One qubit and two modes with tilted and transverse coupling

With Pauli matrices X, Y, Z and untruncated oscillators a and b, in units of a's quantum,
H = 0.5Z + a†a + 1.5b†b + (0.6X + 0.3Z)(a + a†) + 0.8X(b + b†).
Bound the ground energy E from below, by sums of squares and by constraints on the ground state's moments.

Bounds are rounded outwards (lower ones down, upper ones up). Gaps and percentages come from the printed numbers, unless stated otherwise.

H is real. A Ritz state with up to 10 quanta gives E ≤ −1.10157241, which is S ≈ 0.602 below the uncoupled level at −0.500. Dropping the squares A†A with A = 0.6X + 0.3Z + a and 1.5A†A with A = (8/15)X + b leaves −263/300 + 0.5Z, so E ≥ −1.3767, a gap of 0.46 S.

Any other squares A†A may be dropped too, if what remains acts on the qubit alone. Letting A combine a, a†, b, b† and qubit operators of the same symmetry gives −1.1784, closing 72% of that gap. Further terms in A, the best pair first, with the runners-up in brackets:
Zb and Zb†: −1.1475, 83% closed (in their place, the pair with Za would reach about −1.1498 and that with iYa −1.1558).
Xa and Xa†: −1.1212, 93% closed (in their place, the pair with iYb would reach about −1.1308 and that with iYa −1.1330).
Xb and Xb†: −1.1127, 96% closed (in their place, the pair with Za would reach about −1.1163 and that with iYb −1.1191).
Za and Za†: −1.1107, 97% closed (in their place, the pair with iYb would reach about −1.1109 and that with iYa −1.1115).

Pruned and rounded, such a certificate is H = R + Σ Qᵢⱼvᵢ†vⱼ, with Q positive semidefinite and given by its lower triangle:
v = (1, X, iY, Z, a, a†, Xa, Xa†, Zb, Zb†),
Q = [0.188; 0.012, 0.275; −0.097, −0.214, 0.537; 0.036, 0.054, −0.041, 0.021; −0.088, 0.23, −0.031, 0.048, 0.447; 0.047, 0.076, −0.08, 0.018, −0.011, 0.05; 0.267, −0.001, −0.158, 0.057, −0.029, 0.024, 0.48; 0.027, 0.042, −0.076, 0.008, −0.024, 0.029, 0.011, 0.023; 0.058, −0.084, 0.706, 0.023, 0.046, 0.011, −0.028, −0.053, 1.45; −0.058, −0.084, 0.094, −0.023, −0.011, −0.046, −0.053, −0.028, 0, 0.05].
Expanding reproduces H's terms with oscillators, for example:
Xa: 0.267 + 0.027 + 0.23 + 0.076 = 0.6
Za: 0.158 + 0.076 + 0.048 + 0.018 = 0.3
Xb: 0.706 + 0.094 = 0.8
a†a: 0.447 + 0.05 + 0.48 + 0.023 = 1
b†b: 1.45 + 0.05 = 1.5
a: −0.088 + 0.047 − 0.001 + 0.042 = 0
b: 0.023 − 0.023 = 0
iYa: 0.031 − 0.08 + 0.057 − 0.008 = 0
iYb: 0.084 − 0.084 = 0
Zb: 0.058 − 0.058 = 0
What remains is R = −1.144, so E ≥ −1.144. This short version closes 85% of the first gap.

Allowing every A that is linear in the oscillators is the same as minimizing ⟨H⟩ over moments of degree 2 with all ⟨A†A⟩ ≥ 0, and gives −1.1104. An eigenstate also has ⟨[H, O]⟩ = 0, which that optimum violates. Of the most violated cases, these four gain most, with shares from unrounded bounds:
[H, Za] = −0.3 − 0.6iY − Za − 1.2i(Ya² + Ya†a) − 1.6i(Yab + Yb†a) has the mean 0.035. Imposed alone, it closes 3.6% of what is left.
[H, Zb] = −0.8iY − 1.5Zb − 1.2i(Yab + Ya†b) − 1.6i(Yb² + Yb†b) has the mean 0.030. Imposed alone, it closes 2.4% of what is left.
[H, Xa] = −0.6 + 0.3iY − Xa + iYa + 0.6i(Ya² + Ya†a) has the mean 0.019. Imposed alone, it closes 2.2% of what is left.
[H, Xb] = −0.8 − 1.5Xb + iYb + 0.6i(Yab + Ya†b) has the mean 0.020. Imposed alone, it closes 2.0% of what is left.
A ground state has ⟨O†[H, O]⟩ ≥ 0 as well, since O cannot lower its energy. The cases that limit the fourth moments are
O = a²: ⟨1.2Xa†²a + 0.6Za†²a + 2a†²a²⟩ ≤ 0.
O = ab: ⟨0.8Xa†b†a + 0.6Xa†b†b + 0.3Za†b†b + 2.5a†b†ab⟩ ≤ 0.
O = b²: ⟨1.6Xb†²b + 3b†²b²⟩ ≤ 0.

In the table O runs over the products whose commutator fits the degree, and ⟨Oᵢ†[H, Oⱼ]⟩ is a positive matrix.
constraints | moments | lower bound | gap/S | time
degree 2: squares | 32 | −1.1104 | 0.015 | 10 ms
and [H, O] | 32 | −1.1063 | 0.0079 | 20 ms
and O†[H, O] | 32 | −1.1063 | 0.0079 | 30 ms
degree 4: squares alone | 145 | −1.1104 | 0.015 | 0.1 s
and O†[H, O] for O = a², ab, b² | 145 | −1.10188 | 5.1e-4 | 40 ms
and [H, O] | 145 | −1.10172 | 2.5e-4 | 50 ms
and O†[H, O] | 145 | −1.10157267 | 4.3e-7 | 0.2 s
Squares of degree 4 alone gain nothing, as their quartic terms cannot cancel. The solver's residuals are bounded with the ground state's ‖aᵏψ‖ ≤ 0.9ᵏ and ‖bᵏψ‖ ≤ (8/15)ᵏ, which follow from taking those powers for O. Maximizing ⟨H⟩ under the last row's constraints gives E ≤ −1.1015627 with no trial state.

With ⟨H⟩ held below the Ritz bound, the sixth row encloses these moments of the equal mixture of ground states:
moment | first row's optimum (uncertified) | proved
⟨Z⟩ | −0.630 | [−0.6354, −0.6347]
⟨Xa⟩ | −0.486 | [−0.4727, −0.4719]
⟨Za⟩ | −0.289 | [−0.300, −0.298]
⟨Xb⟩ | −0.404 | [−0.3903, −0.3900]
⟨a²⟩ | 0.378 | [0.3726, 0.3734]
⟨a†a⟩ | 0.337 | [0.331, 0.333]
⟨b†b⟩ | 0.180 | [0.1694, 0.1697]